Onsager's bound for 60 ions in a quartic trap

60 classical point ions move in three dimensions, each of charge q = 1. A pair at distance r has the energy qq′/r, and the trap gives each particle ρ⁴/4 + 2ρ²/2, where ρ is its distance from the centre. Enclose the lowest energy E₀.

Bounds are rounded outwards (lower ones down, upper ones up). Gaps come from the printed bounds.

Onsager's idea is to smear each charge over a ball of radius a. By Newton's theorem that can only lower the repulsions, and it adds the self-energy 3q²/(5a). The result is a charged fluid, whose energy is convex in its density, so it can't lie below the fluid's equilibrium.

Averaging over the ball takes ρ² to ρ² + (3/5)a² and ρ⁴ to ρ⁴ + 2a²ρ² + (3/7)a⁴. With a = 0.53 (the best in a scan by steps of 0.01), a ball in the well W = ρ⁴/4 + 1.7191ρ²/2 thus has the true trap energy plus 0.15332. In equilibrium Gauss's law puts the charge y = ρ²W′ = ρ⁵ + 1.7191ρ³ within ρ, so the fluid runs from ρ = 0 to R = 2.12638, where y = 60. Its energy ∫ (y/ρ + W) dy is the rise of 0.694444ρ⁹ + 2.76284ρ⁷ + 2.65977ρ⁵ between them, which is 1275.86 with the unrounded edges and coefficients. Correcting 60 trap energies, and removing 60 self-energies of 1.1321, gives E₀ ≥ 1198.73. These other radii do worse:
a | coefficient of ρ²/2 | outer edge | self-energy | lower bound
0.23 | 1.9471 | 2.109 | 2.6087 | 1138.3
0.33 | 1.8911 | 2.113 | 1.8182 | 1178.7
0.43 | 1.8151 | 2.119 | 1.3953 | 1194.7
0.63 | 1.6031 | 2.135 | 0.9524 | 1195.4
0.73 | 1.4671 | 2.146 | 0.8219 | 1187.0
0.93 | 1.1351 | 2.172 | 0.6452 | 1159.0
In every row, the inner edge is 0.

The best of 300 numerical descents gives 1198.73 ≤ E₀ ≤ 1201.67. Its particles lie at these ρ:
fluid | crystal | 2a | median distance to the nearest particle
0.00–2.13 | 6 at 0.86–0.87, 54 at 1.76–1.80 | 1.06 | 0.86

Overlapping balls account for 10.4% of the gap (uncertified, from unrounded values): 165 pairs within 1.06, the closest at 0.83. The rest is the smeared crystal's energy above the fluid's. Relative to the correlation energy, 99.87, by which the crystal undercuts the 1301.54 of a fluid in the true trap, the gap is 2.9%.